Which types of cubic operator raise the lower bound

Example 1: BeBr at 3.70 Å (doublet), in 6-31G

BeBr, with its nuclei 3.70 Å apart along z. We keep 9 electrons in 21 localized ROHF/6-31G orbitals of the doublet, and freeze 30 core electrons. Filled in Hartree–Fock: 1 = s(Be), 2 = s(Br), 3 = px(Br), 4 = py(Br). Half filled: 5 = pz(Br). Empty: 6 = px(Be), 7 = py(Be), 8 = pz(Be). Outer (empty, and beyond the valence shells): 9–12 = s, px, py, pz on Be; 13–21 = s, px, py, pz, dxy, dyz, dz², dxz, dx²−y² on Br.

H is the Hamiltonian in these orbitals, defined by its integrals rounded to doubles, and E₀ is its lowest doublet energy, in this finite basis and not the continuum. Energies are in millihartree, measured from the Hartree–Fock energy, rounded to −2586.60284 hartree. Hartree–Fock means the solution that our iterations reach, which need not be the lowest. Bounds are proved, rounding errors included, and other numbers are only computed. The bounds are rounded outwards, and the windows between them come from the printed numbers, as do percentages. A solve can stop short of its optimum, usually by under 0.1 millihartree, so two solves of the same program can differ slightly.

A lower bound L comes from a semidefinite program that writes H − L as a sum of squares, plus terms that vanish at this electron number and spin. The P, Q and G conditions supply the squares O†O in which O is a sum of terms a_p a_q (P), of terms a†_p a†_q (Q), or of terms a†_p a_q and a constant (G). The T2′ condition supplies (C + u)†(C + u) + (C + v)(C + v)†, whose three-body parts cancel. Here C is a sum of cubic terms a†_p a_q a_r, and u and v are sums of single annihilators. We take the state with S_z = S, and use the terms of T2′ that change S_z by ½. The dual program minimizes the energy over one- and two-electron density matrices that give the vanishing terms a zero mean and no allowed square a negative one. No real state need have these relaxed density matrices. A square's mean is a quadratic form in its coefficients, so each condition says that this form's matrix has no negative eigenvalue. To write it, we normal-order the terms with respect to Hartree–Fock, and count distinct products of spin-orbital operators as orthonormal.

An upper bound comes from a trial state, for which we try two or more choices of orbitals and starting point, suggested by a rough solve with T2′, and keep the most promising. Apart from the bound, we compute the state's second-order perturbation correction, from a random sample of its terms if there are too many to sum.

A selected-CI trial state of about 200,000 determinants in natural orbitals gives E₀ ≤ −77.11, and second-order perturbation theory would lower its energy by less than 0.01. P, Q and G give E₀ ≥ −86.92, so the window between the bounds is 9.81 wide.

The whole T2′ matrix has rows for 21³ = 9261 index triples pqr. It gives E₀ ≥ −77.43, a window of 0.32. We now build it up by type, with u and v ranging over all orbitals. We sort the orbitals into classes: c = 1, 6–8 (most correlated, with an occupation in the trial state more than 0.04 from Hartree–Fock's); f = 2–4 (other filled); h = 5 (half filled); e = 9–21 (other empty). A pattern such as e†ce stands for the terms a†_p a_q a_r with p in e, one of q and r in c and the other in e, and ∗ is any orbital. Each round tries adding each of several patterns, and keeps the one that gains most per new triple. We stop after 11 rounds, or sooner if we have 94% of the whole matrix's gain or fewer than three candidates.

Before trying a change, we find the lowest and the fifth-lowest eigenvalue of the enlarged T2′ matrix at the present relaxed density matrices, in thousandths. A negative eigenvalue is a violation, and any above −0.05 is shown as 0.

We consider the patterns with at most one ∗. A round's candidates are those that hold under 45% of all triples and would add something, counting as one any that would add the same triples. If that makes 20 or more, we cut them down to those that would add at least 10% to our triples, or at least 2% of all triples. If there are more than twelve candidates, we make a quick estimate of the lowest eigenvalue with each, and try the seven with the lowest ratio of that to (new triples)^0.6, and four others at random.

Round 1. We try 11 of the 65 candidates.
pattern | new triples | lowest eigenvalue | fifth
c†cf | 96 | −5.9 | −4.0
c†ch | 32 | −3.7 | 0
c†c∗ | 608 | −8.5 | −6.0
c†f∗ | 468 | −6.0 | −4.3
c†h∗ | 164 | −4.0 | 0
f†fh | 18 | 0 | 0
h†cf | 24 | 0 | 0
h†e∗ | 377 | −0.4 | 0
∗†cf | 504 | −6.0 | −4.2
∗†ch | 168 | −4.2 | 0
∗†fh | 126 | −0.3 | 0
Gains (here and below, from the unrounded bounds), largest first: c†c∗ 0.31, c†f∗ 0.07, c†cf 0.02, ∗†cf 0.02, ∗†ch 0.02, c†ch 0.01, c†h∗ 0.01, h†e∗ 0.01, f†fh 0.00, h†cf 0.00, ∗†fh 0.00.
We add c†c∗, which makes 608 triples and gives E₀ ≥ −86.61, a window of 9.50.

Round 2, with c†c∗. We try 11 of the 42 candidates.
pattern | new triples | lowest eigenvalue | fifth
c†he | 104 | −0.9 | −0.1
f†cf | 72 | −2.1 | −1.3
f†f∗ | 351 | −2.3 | −1.5
f†he | 78 | −0.1 | 0
f†e∗ | 1131 | −4.5 | −1.3
h†c∗ | 152 | −2.5 | −1.7
e†ch | 104 | −0.3 | −0.1
e†ff | 117 | −1.9 | −0.2
e†h∗ | 533 | −1.9 | −0.4
∗†ch | 136 | −1.9 | −1.4
∗†ff | 189 | −2.0 | −0.7
Gains, largest first: f†e∗ 1.0, ∗†ff 0.51, f†f∗ 0.44, e†h∗ 0.28, e†ff 0.26, h†c∗ 0.18, ∗†ch 0.18, f†cf 0.11, c†he 0.04, e†ch 0.02, f†he 0.01.
We add ∗†ff, which makes 797 triples and gives E₀ ≥ −86.10, a window of 8.99.

Round 3, with c†c∗ and ∗†ff. We try 11 of the 36 candidates.
pattern | new triples | lowest eigenvalue | fifth
c†he | 104 | −1.1 | −0.2
c†h∗ | 132 | −1.4 | −0.5
c†ee | 676 | −1.2 | −0.1
f†f∗ | 324 | −2.1 | −1.2
h†c∗ | 152 | −2.5 | −1.5
h†f∗ | 108 | −1.0 | −0.7
h†ee | 169 | −1.0 | 0
e†cf | 312 | −0.3 | −0.2
∗†cf | 408 | −2.2 | −1.5
∗†ch | 136 | −2.0 | −1.3
∗†fh | 126 | −1.8 | −1.4
Gains, largest first: ∗†fh 2.0, f†f∗ 0.79, ∗†cf 0.35, h†c∗ 0.30, h†f∗ 0.25, ∗†ch 0.23, c†h∗ 0.21, h†ee 0.13, c†ee 0.12, c†he 0.10, e†cf 0.08.
We add ∗†fh, which makes 923 triples and gives E₀ ≥ −84.08, a window of 6.97.

Round 4, with c†c∗, ∗†ff and ∗†fh. We try 11 of the 34 candidates.
pattern | new triples | lowest eigenvalue | fifth
c†fe | 312 | −2.4 | −0.8
c†he | 104 | −1.3 | −0.3
c†h∗ | 108 | −1.4 | −0.5
c†e∗ | 1092 | −2.6 | −1.9
f†c∗ | 456 | −2.3 | −1.3
f†f∗ | 306 | −2.4 | −1.3
f†h∗ | 105 | −1.1 | −0.6
h†c∗ | 152 | −2.6 | −1.5
∗†cf | 408 | −2.6 | −1.5
∗†ch | 136 | −2.3 | −1.2
∗†he | 546 | −2.4 | −1.1
Gains, largest first: ∗†he 1.1, ∗†cf 0.92, f†f∗ 0.86, h†c∗ 0.65, c†e∗ 0.65, f†c∗ 0.40, ∗†ch 0.35, c†fe 0.23, f†h∗ 0.23, c†h∗ 0.21, c†he 0.15.
We add h†c∗, which makes 1075 triples and gives E₀ ≥ −83.43, a window of 6.32.

Round 5, with c†c∗, ∗†ff, ∗†fh and h†c∗. We try 11 of the 28 candidates.
pattern | new triples | lowest eigenvalue | fifth
c†fe | 312 | −2.1 | −0.6
c†h∗ | 108 | −0.8 | −0.4
f†fe | 234 | −1.2 | −0.8
f†f∗ | 306 | −1.3 | −1.0
f†e∗ | 1131 | −3.7 | −1.4
h†e∗ | 273 | −1.5 | −0.8
e†cc | 208 | −0.5 | −0.4
e†cf | 312 | −0.7 | −0.4
∗†cf | 384 | −0.9 | −0.8
∗†ch | 128 | −0.5 | −0.3
∗†he | 546 | −2.0 | −0.9
Gains, largest first: f†e∗ 1.5, ∗†he 1.1, f†f∗ 0.75, f†fe 0.57, h†e∗ 0.50, ∗†cf 0.49, e†cf 0.34, e†cc 0.22, c†h∗ 0.19, c†fe 0.18, ∗†ch 0.16.
We add f†f∗, which makes 1381 triples and gives E₀ ≥ −82.67, a window of 5.56.

Round 6, with c†c∗, ∗†ff, ∗†fh, h†c∗ and f†f∗. We try 11 of the 23 candidates.
pattern | new triples | lowest eigenvalue | fifth
c†fe | 312 | −1.6 | −0.5
c†e∗ | 1092 | −2.3 | −1.5
f†ee | 507 | −1.9 | −0.4
f†e∗ | 897 | −2.7 | −1.0
h†ee | 169 | −1.0 | 0
h†e∗ | 273 | −1.8 | −0.7
e†ce | 1352 | −1.4 | −0.9
e†fe | 1014 | −2.6 | −0.8
e†f∗ | 1326 | −2.7 | −0.9
e†he | 338 | −1.4 | −0.7
∗†he | 546 | −2.0 | −1.1
Gains, largest first: e†f∗ 1.9, e†fe 1.5, ∗†he 1.1, f†e∗ 0.95, e†he 0.65, e†ce 0.64, c†e∗ 0.63, h†e∗ 0.51, f†ee 0.42, c†fe 0.16, h†ee 0.07.
We add ∗†he, which makes 1927 triples and gives E₀ ≥ −81.54, a window of 4.43.

Round 7, with c†c∗, ∗†ff, ∗†fh, h†c∗, f†f∗ and ∗†he. We try 11 of the 19 candidates.
pattern | new triples | lowest eigenvalue | fifth
c†fe | 312 | −1.2 | −0.5
c†e∗ | 988 | −1.6 | −1.0
f†c∗ | 384 | −0.5 | −0.3
f†ee | 507 | −1.2 | −0.6
f†e∗ | 819 | −1.3 | −0.6
h†e∗ | 247 | −0.8 | −0.2
e†cf | 312 | −0.7 | −0.3
e†fe | 1014 | −1.3 | −0.7
∗†ce | 1664 | −1.2 | −0.7
∗†fe | 1404 | −1.4 | −1.2
∗†ee | 3549 | −2.2 | −1.3
Gains, largest first: ∗†ee 2.2, ∗†fe 1.8, e†fe 1.6, f†e∗ 0.78, ∗†ce 0.63, f†ee 0.61, c†e∗ 0.43, e†cf 0.40, f†c∗ 0.26, h†e∗ 0.25, c†fe 0.16.
We add e†fe, which makes 2941 triples and gives E₀ ≥ −79.97, a window of 2.86.

Round 8, with c†c∗, ∗†ff, ∗†fh, h†c∗, f†f∗, ∗†he and e†fe. We try 11 of the 17 candidates.
pattern | new triples | lowest eigenvalue | fifth
c†fe | 312 | −1.1 | −0.5
c†e∗ | 988 | −1.6 | −0.8
f†c∗ | 384 | −0.6 | −0.2
f†e∗ | 819 | −0.4 | −0.2
h†e∗ | 247 | −0.6 | −0.1
e†cc | 208 | −0.4 | −0.2
e†cf | 312 | −0.7 | −0.3
e†c∗ | 1976 | −1.2 | −0.7
e†ee | 2197 | −0.3 | −0.2
∗†cc | 256 | −0.4 | −0.2
∗†fe | 390 | −1.1 | −0.6
Gains, largest first: e†c∗ 1.3, e†ee 0.65, e†cf 0.49, c†e∗ 0.47, f†e∗ 0.44, f†c∗ 0.34, ∗†cc 0.22, e†cc 0.21, ∗†fe 0.21, h†e∗ 0.19, c†fe 0.13.
We add e†cf, which makes 3253 triples and gives E₀ ≥ −79.48, a window of 2.37.

Round 9, with c†c∗, ∗†ff, ∗†fh, h†c∗, f†f∗, ∗†he, e†fe and e†cf. We try 11 of the 16 candidates.
pattern | new triples | lowest eigenvalue | fifth
c†fe | 312 | −1.3 | −0.6
c†e∗ | 988 | −1.8 | −0.8
f†ce | 312 | −0.1 | 0
f†c∗ | 384 | −0.5 | −0.2
f†e∗ | 819 | −0.4 | −0.2
h†e∗ | 247 | −0.6 | −0.1
e†cc | 208 | −0.4 | −0.2
e†ce | 1352 | −1.1 | −0.5
∗†cc | 256 | −0.4 | −0.2
∗†fe | 390 | −1.3 | −0.7
∗†ee | 3549 | −1.4 | −0.6
Gains, largest first: ∗†ee 1.1, e†ce 0.48, c†e∗ 0.39, f†e∗ 0.35, f†c∗ 0.27, ∗†cc 0.24, e†cc 0.23, ∗†fe 0.18, h†e∗ 0.17, c†fe 0.11, f†ce 0.08.
We add e†cc, which makes 3461 triples and gives E₀ ≥ −79.25, a window of 2.14.

Round 10, with c†c∗, ∗†ff, ∗†fh, h†c∗, f†f∗, ∗†he, e†fe, e†cf and e†cc. We try 11 of the 14 candidates.
pattern | new triples | lowest eigenvalue | fifth
c†fe | 312 | −1.1 | −0.3
c†e∗ | 988 | −1.6 | −0.6
f†ce | 312 | −0.1 | 0
f†c∗ | 384 | −0.5 | −0.2
f†ee | 507 | −0.3 | −0.2
f†e∗ | 819 | −0.4 | −0.2
e†c∗ | 1456 | −1.0 | −0.4
e†ee | 2197 | −0.4 | −0.2
∗†ce | 1664 | −1.0 | −0.4
∗†fe | 390 | −1.1 | −0.4
∗†ee | 3549 | −1.1 | −0.5
Gains, largest first: ∗†ee 1.1, e†ee 0.61, e†c∗ 0.52, ∗†ce 0.46, f†e∗ 0.35, c†e∗ 0.32, f†ee 0.25, f†c∗ 0.22, ∗†fe 0.17, c†fe 0.09, f†ce 0.07.
We add f†c∗, which makes 3845 triples and gives E₀ ≥ −79.03, a window of 1.92.

Round 11, with c†c∗, ∗†ff, ∗†fh, h†c∗, f†f∗, ∗†he, e†fe, e†cf, e†cc and f†c∗. We try 11 of the 19 candidates.
pattern | new triples | lowest eigenvalue | fifth
c†fe | 312 | −0.6 | −0.2
c†hh | 4 | −0.3 | 0
f†hh | 3 | −0.3 | 0
h†hh | 1 | 0 | 0
h†ee | 169 | −0.3 | 0
e†ch | 104 | −0.4 | −0.1
e†hh | 13 | −0.6 | −0.1
e†h∗ | 117 | −0.9 | −0.1
e†ee | 2197 | −0.3 | −0.2
∗†fe | 390 | −0.8 | −0.2
∗†hh | 21 | −0.7 | −0.4
Gains, largest first: ∗†hh 0.65, e†h∗ 0.61, e†ee 0.58, e†hh 0.51, ∗†fe 0.15, e†ch 0.14, h†ee 0.08, c†fe 0.07, c†hh 0.07, f†hh 0.02, h†hh 0.00.
We add e†hh, which makes 3858 triples and gives E₀ ≥ −78.52, a window of 1.41.

So 42% of the triples gain 8.40 of the possible 9.49, or 89%.

Example 2: CuF⁻ (doublet), in 6-31G

The definitions and methods carry over from above, with every symbol now referring to this example.

CuF⁻. Its nuclei are fixed at these points, in Å:
Cu 0 0 −0.419
F 0 0 1.351
We keep 19 electrons in 26 localized ROHF/6-31G orbitals of the doublet, and freeze 20 core electrons. Filled in Hartree–Fock: 1 = dyz(Cu), 2 = dxz(Cu), 3 = dxy(Cu), 4 = dx²−y²(Cu), 5 = s(Cu), 6 = s(F), 7 = pz(F), 8 = px(F), 9 = py(F). Half filled: 10 = dz²(Cu). Outer (empty, and beyond the valence shells): 11–22 = s, px, py, pz, px′, py′, pz′, dxy, dyz, dz², dxz, dx²−y² on Cu; 23–26 = s, px, py, pz on F.

Energies are in millihartree, measured from the Hartree–Fock energy, rounded to −1738.10691 hartree.

A selected-CI trial state of about 1 million determinants in localized orbitals gives E₀ ≤ −306.9, and second-order perturbation theory would lower its energy by 1.9. P, Q and G give E₀ ≥ −376.0, so the window between the bounds is 69.1 wide.

The whole T2′ matrix has rows for 26³ = 17576 index triples pqr. It gives E₀ ≥ −312.9, a window of 6.0. We now build it up by type, with u and v ranging over all orbitals. We sort the orbitals into classes: c = 5, 10 (most correlated, with an occupation in the trial state more than 0.06 from Hartree–Fock's); f = 1–4, 6–9 (other filled); o = 11–26 (outer). A pattern such as o†co stands for the terms a†_p a_q a_r with p in o, one of q and r in c and the other in o, and ∗ is any orbital.

We consider the patterns with a class for every index and, since their lowest eigenvalues all look small beside the whole matrix's gain, also those with two ∗.

Round 1. We try 11 of the 21 candidates.
pattern | new triples | lowest eigenvalue | fifth
c†ff | 128 | 0 | 0
c†fo | 512 | −3.6 | −1.3
f†ff | 512 | 0 | 0
f†oo | 2048 | −4.3 | 0
o†cc | 64 | 0 | 0
o†cf | 512 | −0.7 | 0
o†ff | 1024 | −2.8 | −1.6
o†fo | 4096 | −4.2 | −3.1
c†∗∗ | 1352 | −14.6 | −3.9
∗†c∗ | 2600 | −13.6 | −7.0
f†∗∗ | 5408 | −15.5 | −9.1
Gains (here and below, from the unrounded bounds), largest first: f†∗∗ 7.4, ∗†c∗ 6.0, o†fo 5.6, o†ff 3.4, f†oo 1.5, c†∗∗ 0.50, c†fo 0.04, o†cf 0.02, c†ff 0.00, f†ff 0.00, o†cc 0.00.
We add o†ff, which makes 1024 triples and gives E₀ ≥ −372.6, a window of 65.7.

Round 2, with o†ff. We try 11 of the 16 candidates.
pattern | new triples | lowest eigenvalue | fifth
c†co | 128 | −2.4 | −0.7
c†ff | 128 | −1.5 | −1.1
c†fo | 512 | −4.7 | −2.1
c†oo | 512 | −0.2 | 0
f†cf | 256 | −2.7 | −1.0
f†ff | 512 | −2.2 | −1.6
f†fo | 2048 | −4.1 | −2.7
o†cf | 512 | −6.0 | −4.1
c†∗∗ | 1352 | −14.5 | −5.1
∗†c∗ | 2600 | −17.9 | −12.6
f†∗∗ | 5408 | −15.1 | −8.9
Gains, largest first: ∗†c∗ 26.3, f†∗∗ 14.3, o†cf 7.0, c†∗∗ 6.3, f†fo 5.3, c†fo 1.5, f†ff 1.4, c†co 1.1, c†ff 0.87, f†cf 0.71, c†oo 0.04.
We add o†cf, which makes 1536 triples and gives E₀ ≥ −365.6, a window of 58.7.

Round 3, with o†ff and o†cf. We try 11 of the 19 candidates.
pattern | new triples | lowest eigenvalue | fifth
c†cc | 8 | −5.3 | −0.1
c†cf | 64 | −1.8 | −1.0
c†co | 128 | −2.2 | −1.0
c†fo | 512 | −9.1 | −5.4
c†oo | 512 | −0.4 | 0
f†cc | 32 | −0.5 | −0.2
f†co | 512 | −1.0 | −0.3
f†oo | 2048 | −2.4 | 0
o†cc | 64 | −6.8 | −3.2
c†∗∗ | 1352 | −18.6 | −8.2
∗†c∗ | 2088 | −17.4 | −11.5
Gains, largest first: ∗†c∗ 19.2, c†∗∗ 12.3, o†cc 4.3, c†cf 2.8, c†fo 2.7, c†co 2.2, f†oo 0.91, f†co 0.56, c†cc 0.44, f†cc 0.20, c†oo 0.13.
We add o†cc, which makes 1600 triples and gives E₀ ≥ −361.3, a window of 54.4.

Round 4, with o†ff, o†cf and o†cc. We try 11 of the 18 candidates.
pattern | new triples | lowest eigenvalue | fifth
c†cc | 8 | −7.8 | −0.4
c†cf | 64 | −4.5 | −2.2
c†ff | 128 | −2.8 | −2.1
c†fo | 512 | −8.4 | −4.9
c†oo | 512 | −0.3 | 0
f†cc | 32 | −1.2 | −0.3
f†ff | 512 | −3.9 | −3.0
f†oo | 2048 | −2.3 | −0.1
o†oo | 4096 | −5.8 | −4.2
c†∗∗ | 1352 | −17.8 | −8.9
∗†c∗ | 2024 | −15.5 | −9.8
Gains, largest first: c†∗∗ 15.0, ∗†c∗ 15.0, o†oo 5.6, f†ff 4.0, c†cf 3.7, c†fo 3.4, c†ff 3.3, c†cc 1.0, f†oo 0.92, f†cc 0.34, c†oo 0.17.
We add c†cc, which makes 1608 triples and gives E₀ ≥ −360.3, a window of 53.4.

Round 5, with o†ff, o†cf, o†cc and c†cc. We try 11 of the 17 candidates.
pattern | new triples | lowest eigenvalue | fifth
c†cf | 64 | −5.2 | −2.6
c†ff | 128 | −4.1 | −2.2
c†fo | 512 | −8.3 | −5.2
f†cc | 32 | −0.3 | −0.2
f†cf | 256 | −5.6 | −2.2
f†ff | 512 | −4.7 | −3.1
f†fo | 2048 | −7.8 | −6.5
f†oo | 2048 | −2.3 | −0.1
c†∗∗ | 1344 | −14.3 | −9.1
∗†c∗ | 2016 | −15.0 | −8.9
f†∗∗ | 5408 | −18.6 | −11.3
Gains, largest first: f†∗∗ 21.6, c†∗∗ 14.0, ∗†c∗ 14.0, f†fo 10.2, c†cf 4.3, f†ff 4.2, c†ff 3.5, c†fo 3.5, f†cf 2.7, f†oo 0.94, f†cc 0.17.
We add c†cf, which makes 1672 triples and gives E₀ ≥ −356.1, a window of 49.2.

Round 6, with o†ff, o†cf, o†cc, c†cc and c†cf. We try 11 of the 16 candidates.
pattern | new triples | lowest eigenvalue | fifth
c†ff | 128 | −4.3 | −3.0
c†fo | 512 | −7.9 | −4.5
c†oo | 512 | −2.3 | −0.1
f†cf | 256 | −7.0 | −1.5
f†co | 512 | −1.7 | −0.3
f†ff | 512 | −5.0 | −3.9
o†co | 1024 | −5.0 | −3.0
o†oo | 4096 | −6.7 | −4.4
c†∗∗ | 1280 | −11.1 | −7.4
∗†c∗ | 1952 | −13.3 | −7.3
f†∗∗ | 5408 | −23.4 | −11.9
Gains, largest first: f†∗∗ 21.3, c†∗∗ 9.7, ∗†c∗ 9.7, o†oo 6.0, f†ff 5.3, c†ff 4.7, c†fo 2.6, o†co 2.5, f†cf 2.0, f†co 0.70, c†oo 0.21.
We add c†ff, which makes 1800 triples and gives E₀ ≥ −351.3, a window of 44.4.

Round 7, with o†ff, o†cf, o†cc, c†cc, c†cf and c†ff. We try 11 of the 15 candidates.
pattern | new triples | lowest eigenvalue | fifth
c†co | 128 | −2.7 | −0.9
c†fo | 512 | −8.4 | −5.1
f†cc | 32 | −1.6 | −0.5
f†cf | 256 | −5.5 | −2.4
f†fo | 2048 | −7.4 | −6.4
f†oo | 2048 | −2.6 | −0.6
o†fo | 4096 | −8.2 | −6.3
o†oo | 4096 | −6.8 | −4.7
c†∗∗ | 1152 | −9.6 | −7.9
∗†c∗ | 1952 | −10.8 | −7.3
f†∗∗ | 5408 | −21.5 | −11.9
Gains, largest first: f†∗∗ 19.4, ∗†c∗ 10.2, o†fo 9.6, f†fo 8.2, o†oo 6.4, c†∗∗ 5.0, f†cf 2.6, c†fo 2.3, c†co 2.0, f†oo 1.3, f†cc 0.33.
We add c†co, which makes 1928 triples and gives E₀ ≥ −349.3, a window of 42.4.

Round 8, with o†ff, o†cf, o†cc, c†cc, c†cf, c†ff and c†co. We try 11 of the 14 candidates.
pattern | new triples | lowest eigenvalue | fifth
c†fo | 512 | −7.8 | −3.5
c†oo | 512 | −3.5 | −0.3
f†cc | 32 | −0.8 | −0.2
f†cf | 256 | −4.3 | −2.1
f†co | 512 | −1.4 | −0.4
f†ff | 512 | −4.3 | −3.9
o†fo | 4096 | −7.7 | −5.8
o†oo | 4096 | −5.9 | −4.1
c†∗∗ | 1024 | −8.5 | −6.6
∗†c∗ | 1824 | −8.4 | −5.6
f†∗∗ | 5408 | −22.3 | −11.8
Gains, largest first: f†∗∗ 19.4, o†fo 9.9, ∗†c∗ 8.1, o†oo 5.3, f†ff 5.1, c†∗∗ 3.0, c†fo 2.5, f†cf 2.5, f†co 0.79, c†oo 0.31, f†cc 0.22.
We add f†ff, which makes 2440 triples and gives E₀ ≥ −344.2, a window of 37.3.

Round 9, with o†ff, o†cf, o†cc, c†cc, c†cf, c†ff, c†co and f†ff. We try 11 of the 13 candidates.
pattern | new triples | lowest eigenvalue | fifth
c†fo | 512 | −6.2 | −3.3
c†oo | 512 | −6.5 | −0.3
f†cc | 32 | −0.7 | −0.2
f†cf | 256 | −5.0 | −2.4
f†co | 512 | −5.8 | −0.5
f†oo | 2048 | −5.5 | −4.0
o†fo | 4096 | −7.4 | −5.8
o†oo | 4096 | −5.3 | −3.3
c†∗∗ | 1024 | −10.1 | −6.1
∗†c∗ | 1824 | −11.2 | −5.5
f†∗∗ | 4896 | −18.3 | −9.6
Gains, largest first: f†∗∗ 14.3, o†fo 9.7, ∗†c∗ 8.6, o†oo 5.4, c†∗∗ 2.5, f†cf 2.4, f†oo 2.4, c†fo 1.9, f†co 0.84, c†oo 0.45, f†cc 0.23.
We add f†cf, which makes 2696 triples and gives E₀ ≥ −341.8, a window of 34.9.

Round 10, with o†ff, o†cf, o†cc, c†cc, c†cf, c†ff, c†co, f†ff and f†cf.
pattern | new triples | lowest eigenvalue | fifth
c†fo | 512 | −5.0 | −3.0
c†oo | 512 | −14.7 | −0.3
f†cc | 32 | −1.7 | −0.4
f†co | 512 | −4.7 | −1.0
f†fo | 2048 | −5.9 | −4.1
f†oo | 2048 | −5.8 | −4.7
o†co | 1024 | −6.0 | −3.8
o†fo | 4096 | −7.3 | −5.7
o†oo | 4096 | −4.7 | −3.4
c†∗∗ | 1024 | −17.5 | −4.9
∗†c∗ | 1568 | −7.9 | −4.4
f†∗∗ | 4640 | −13.9 | −7.1
Gains, largest first: f†∗∗ 11.9, o†fo 10.4, f†fo 6.3, ∗†c∗ 6.2, o†oo 5.4, o†co 4.5, f†oo 2.8, c†∗∗ 2.8, c†fo 1.9, f†co 0.98, c†oo 0.76, f†cc 0.27.
We add f†cc, which makes 2728 triples and gives E₀ ≥ −341.5, a window of 34.6.

Round 11, with o†ff, o†cf, o†cc, c†cc, c†cf, c†ff, c†co, f†ff, f†cf and f†cc.
pattern | new triples | lowest eigenvalue | fifth
c†fo | 512 | −4.8 | −3.1
c†oo | 512 | −15.9 | −0.4
f†co | 512 | −4.4 | −1.0
f†fo | 2048 | −5.8 | −4.2
f†oo | 2048 | −5.9 | −4.7
o†co | 1024 | −5.8 | −3.9
o†fo | 4096 | −7.3 | −6.0
o†oo | 4096 | −4.8 | −3.4
c†∗∗ | 1024 | −17.0 | −4.7
∗†c∗ | 1536 | −7.3 | −4.3
f†∗∗ | 4608 | −13.5 | −6.8
Gains, largest first: f†∗∗ 11.6, o†fo 10.5, f†fo 6.3, ∗†c∗ 5.9, o†oo 5.5, o†co 4.8, f†oo 2.9, c†∗∗ 2.8, c†fo 2.0, f†co 0.99, c†oo 0.80.
We add o†co, which makes 3752 triples and gives E₀ ≥ −336.7, a window of 29.8.

So 21% of the triples gain 39.3 of the possible 63.1, or 62%.

Example 3: CrB at 1.96 Å (sextet), in 6-31G

The definitions and methods carry over from above, with every symbol now referring to this example.

CrB, with its nuclei 1.96 Å apart along z. We keep 9 electrons in 26 localized ROHF/6-31G orbitals of the sextet, and freeze 20 core electrons. Filled in Hartree–Fock: 1 = dxy(Cr), 2 = σ(Cr–B). Half filled: 3 = sd(Cr), 4 = dyz(Cr), 5 = σ*(Cr–B), 6 = px(B), 7 = sp(B). Empty: 8 = dxz(Cr), 9 = d(Cr), 10 = py(B). Outer (empty, and beyond the valence shells): 11–22 = s, px, py, pz, px′, py′, pz′, dxy, dyz, dz², dxz, dx²−y² on Cr; 23–26 = s, px, py, pz on B.

H is the Hamiltonian in these orbitals, defined by its integrals rounded to doubles, and E₀ is its lowest sextet energy, in this finite basis and not the continuum. Energies are in millihartree, measured from the Hartree–Fock energy, rounded to −1067.59065 hartree.

A selected-CI trial state of about 1 million determinants in natural orbitals gives E₀ ≤ −257.0, and second-order perturbation theory would lower its energy by 0.21. P, Q and G give E₀ ≥ −321.2, so the window between the bounds is 64.2 wide.

The whole T2′ matrix has rows for 26³ = 17576 index triples pqr. It gives E₀ ≥ −271.6, a window of 14.6. We now build it up by type, with u and v ranging over all orbitals. We sort the orbitals into classes: f = 1, 2 (filled); h = 3–7 (half filled); e = 8–26 (empty). A pattern such as e†fe stands for the terms a†_p a_q a_r with p in e, one of q and r in f and the other in e.

We consider the patterns with a class for every index.

Round 1. We try 11 of the 18 candidates.
pattern | new triples | lowest eigenvalue | fifth
f†fe | 152 | 0 | 0
f†hh | 50 | −3.1 | 0
h†fe | 380 | −6.9 | 0
h†he | 950 | −9.8 | 0
h†ee | 1805 | 0 | 0
e†ff | 76 | 0 | 0
e†fh | 380 | 0 | 0
e†fe | 1444 | −0.3 | 0
e†hh | 475 | 0 | 0
e†he | 3610 | −0.9 | −0.3
e†ee | 6859 | −0.2 | 0
Gains (here and below, from the unrounded bounds), largest first: e†he 0.12, h†he 0.03, e†fe 0.01, f†fe 0.00, f†hh 0.00, h†fe 0.00, h†ee 0.00, e†ff 0.00, e†fh 0.00, e†hh 0.00, e†ee 0.00.
We add e†he, which makes 3610 triples and gives E₀ ≥ −321.0, a window of 64.0.

Round 2, with e†he. We try 11 of the 17 candidates.
pattern | new triples | lowest eigenvalue | fifth
f†ff | 8 | −0.9 | 0
f†fh | 40 | −3.0 | −0.2
f†fe | 152 | −1.4 | −0.1
f†hh | 50 | −8.4 | −0.1
h†fh | 100 | −4.7 | −1.1
h†fe | 380 | −10.9 | −0.7
h†hh | 125 | −15.6 | −3.2
h†he | 950 | −14.5 | −11.6
e†ff | 76 | −0.3 | −0.2
e†fe | 1444 | −2.3 | −0.9
e†hh | 475 | −6.6 | −1.7
Gains, largest first: h†he 0.82, e†fe 0.78, e†hh 0.69, h†hh 0.58, h†fh 0.39, h†fe 0.22, f†hh 0.09, f†fh 0.07, f†fe 0.07, e†ff 0.06, f†ff 0.01.
We add h†hh, which makes 3735 triples and gives E₀ ≥ −320.5, a window of 63.5.

Round 3, with e†he and h†hh. We try 11 of the 16 candidates.
pattern | new triples | lowest eigenvalue | fifth
f†ff | 8 | −9.5 | −0.1
f†fh | 40 | −6.0 | −1.7
f†fe | 152 | −12.9 | −0.8
f†hh | 50 | −10.6 | −1.5
f†he | 380 | −12.5 | −4.3
h†ff | 20 | −2.7 | −0.8
h†fh | 100 | −10.6 | −5.4
h†fe | 380 | −15.9 | −2.5
h†he | 950 | −23.1 | −14.5
e†hh | 475 | −14.4 | −7.0
e†ee | 6859 | −7.6 | −4.0
Gains, largest first: h†he 2.5, e†ee 2.1, e†hh 2.0, h†fh 1.4, f†he 0.74, h†fe 0.71, f†ff 0.59, f†hh 0.53, f†fe 0.48, f†fh 0.33, h†ff 0.18.
We add f†ff, which makes 3743 triples and gives E₀ ≥ −319.9, a window of 62.9.

Round 4, with e†he, h†hh and f†ff. We try 11 of the 15 candidates.
pattern | new triples | lowest eigenvalue | fifth
f†fh | 40 | −6.9 | −2.0
f†fe | 152 | −13.3 | −1.0
f†hh | 50 | −10.8 | −0.8
h†ff | 20 | −2.5 | −0.5
h†fh | 100 | −12.4 | −5.1
h†fe | 380 | −19.1 | −2.5
h†he | 950 | −24.6 | −17.5
h†ee | 1805 | −13.2 | −6.0
e†fh | 380 | −8.8 | −2.6
e†fe | 1444 | −7.3 | −2.6
e†hh | 475 | −17.6 | −7.1
Gains, largest first: h†he 3.7, e†hh 2.3, e†fe 2.0, h†fh 1.7, e†fh 1.7, h†ee 1.6, h†fe 1.1, f†hh 0.59, f†fe 0.57, f†fh 0.43, h†ff 0.24.
We add h†fh, which makes 3843 triples and gives E₀ ≥ −318.1, a window of 61.1.

Round 5, with e†he, h†hh, f†ff and h†fh. We try 11 of the 14 candidates.
pattern | new triples | lowest eigenvalue | fifth
f†fh | 40 | −6.7 | −2.4
f†fe | 152 | −12.6 | −1.7
f†hh | 50 | −7.1 | −1.1
h†ff | 20 | −3.5 | −0.9
h†fe | 380 | −21.2 | −5.7
h†he | 950 | −24.5 | −15.9
h†ee | 1805 | −12.2 | −5.9
e†fh | 380 | −10.7 | −5.2
e†fe | 1444 | −6.5 | −3.2
e†hh | 475 | −19.3 | −7.7
e†ee | 6859 | −13.3 | −5.8
Gains, largest first: h†he 4.4, e†ee 4.2, e†hh 3.4, e†fh 2.7, e†fe 2.6, h†ee 2.1, h†fe 1.4, f†fh 0.90, f†hh 0.85, f†fe 0.77, h†ff 0.47.
We add h†ff, which makes 3863 triples and gives E₀ ≥ −317.7, a window of 60.7.

Round 6, with e†he, h†hh, f†ff, h†fh and h†ff. We try 11 of the 13 candidates.
pattern | new triples | lowest eigenvalue | fifth
f†fh | 40 | −6.9 | −2.1
f†fe | 152 | −10.7 | −1.8
f†hh | 50 | −7.6 | −1.0
f†ee | 722 | −4.5 | −0.6
h†fe | 380 | −21.2 | −6.1
h†he | 950 | −23.1 | −15.4
e†ff | 76 | −2.7 | −0.9
e†fh | 380 | −10.8 | −5.6
e†fe | 1444 | −6.7 | −3.3
e†hh | 475 | −19.0 | −8.1
e†ee | 6859 | −13.9 | −6.1
Gains, largest first: h†he 4.7, e†ee 4.6, e†hh 3.7, e†fh 2.9, e†fe 2.9, h†fe 1.4, f†fh 0.86, f†hh 0.86, f†fe 0.71, f†ee 0.50, e†ff 0.37.
We add f†fh, which makes 3903 triples and gives E₀ ≥ −316.8, a window of 59.8.

Round 7, with e†he, h†hh, f†ff, h†fh, h†ff and f†fh.
pattern | new triples | lowest eigenvalue | fifth
f†fe | 152 | −12.1 | −2.7
f†hh | 50 | −8.3 | −2.6
f†he | 380 | −10.5 | −7.6
f†ee | 722 | −4.3 | −1.5
h†fe | 380 | −17.0 | −7.9
h†he | 950 | −27.9 | −18.2
h†ee | 1805 | −16.7 | −7.3
e†ff | 76 | −3.0 | −1.0
e†fh | 380 | −10.9 | −5.7
e†fe | 1444 | −7.2 | −3.9
e†hh | 475 | −18.7 | −9.5
e†ee | 6859 | −18.8 | −6.4
Gains, largest first: h†he 5.6, e†ee 5.0, e†hh 4.3, e†fh 3.2, e†fe 3.1, h†ee 2.5, h†fe 1.7, f†he 1.4, f†hh 0.97, f†fe 0.83, f†ee 0.56, e†ff 0.41.
We add f†hh, which makes 3953 triples and gives E₀ ≥ −315.8, a window of 58.8.

Round 8, with e†he, h†hh, f†ff, h†fh, h†ff, f†fh and f†hh.
pattern | new triples | lowest eigenvalue | fifth
f†fe | 152 | −15.6 | −3.5
f†he | 380 | −13.9 | −6.9
f†ee | 722 | −16.3 | −2.3
h†fe | 380 | −14.7 | −8.5
h†he | 950 | −30.7 | −19.1
h†ee | 1805 | −16.2 | −7.0
e†ff | 76 | −2.9 | −0.8
e†fh | 380 | −10.8 | −6.2
e†fe | 1444 | −8.6 | −4.5
e†hh | 475 | −16.4 | −8.6
e†ee | 6859 | −19.5 | −6.9
Gains, largest first: h†he 6.0, e†ee 5.4, e†hh 4.7, e†fh 3.6, e†fe 3.5, h†ee 2.7, f†he 1.7, f†ee 1.6, h†fe 1.6, f†fe 1.1, e†ff 0.45.
We add e†hh, which makes 4428 triples and gives E₀ ≥ −311.1, a window of 54.1.

Round 9, with e†he, h†hh, f†ff, h†fh, h†ff, f†fh, f†hh and e†hh.
pattern | new triples | lowest eigenvalue | fifth
f†fe | 152 | −10.6 | −3.6
f†he | 380 | −14.3 | −6.0
f†ee | 722 | −15.4 | −2.3
h†fe | 380 | −7.5 | −4.4
h†he | 950 | −19.4 | −12.3
h†ee | 1805 | −15.3 | −4.6
e†ff | 76 | −2.6 | −1.0
e†fh | 380 | −11.7 | −6.6
e†fe | 1444 | −11.9 | −5.7
e†ee | 6859 | −14.2 | −6.3
Gains, largest first: h†he 6.4, e†fh 6.1, e†ee 6.0, e†fe 4.5, h†ee 2.7, f†he 2.1, f†ee 1.8, h†fe 1.8, f†fe 1.4, e†ff 0.61.
We add e†fh, which makes 4808 triples and gives E₀ ≥ −305.0, a window of 48.0.

Round 10, with e†he, h†hh, f†ff, h†fh, h†ff, f†fh, f†hh, e†hh and e†fh.
pattern | new triples | lowest eigenvalue | fifth
f†fe | 152 | −8.3 | −3.0
f†he | 380 | −8.9 | −4.5
f†ee | 722 | −16.1 | −1.7
h†fe | 380 | −7.3 | −5.3
h†he | 950 | −20.3 | −12.9
h†ee | 1805 | −10.8 | −4.5
e†ff | 76 | −3.5 | −1.6
e†fe | 1444 | −9.2 | −5.3
e†ee | 6859 | −13.5 | −6.4
Gains, largest first: h†he 7.5, e†ee 6.5, e†fe 5.8, h†ee 2.4, f†he 2.2, h†fe 2.1, f†ee 1.8, e†ff 1.5, f†fe 1.4.
We add e†ff, which makes 4884 triples and gives E₀ ≥ −303.5, a window of 46.5.

Round 11, with e†he, h†hh, f†ff, h†fh, h†ff, f†fh, f†hh, e†hh, e†fh and e†ff.
pattern | new triples | lowest eigenvalue | fifth
f†fe | 152 | −8.0 | −2.6
f†he | 380 | −9.0 | −4.7
f†ee | 722 | −14.2 | −1.5
h†fe | 380 | −6.9 | −5.1
h†he | 950 | −20.8 | −13.9
h†ee | 1805 | −10.7 | −4.6
e†fe | 1444 | −9.7 | −5.7
e†ee | 6859 | −15.4 | −6.4
Gains, largest first: h†he 7.7, e†fe 6.8, e†ee 6.2, h†ee 2.4, f†he 2.3, h†fe 2.2, f†ee 1.6, f†fe 1.2.
We add h†he, which makes 5834 triples and gives E₀ ≥ −295.7, a window of 38.7.

So 33% of the triples gain 25.5 of the possible 49.6, or 51%.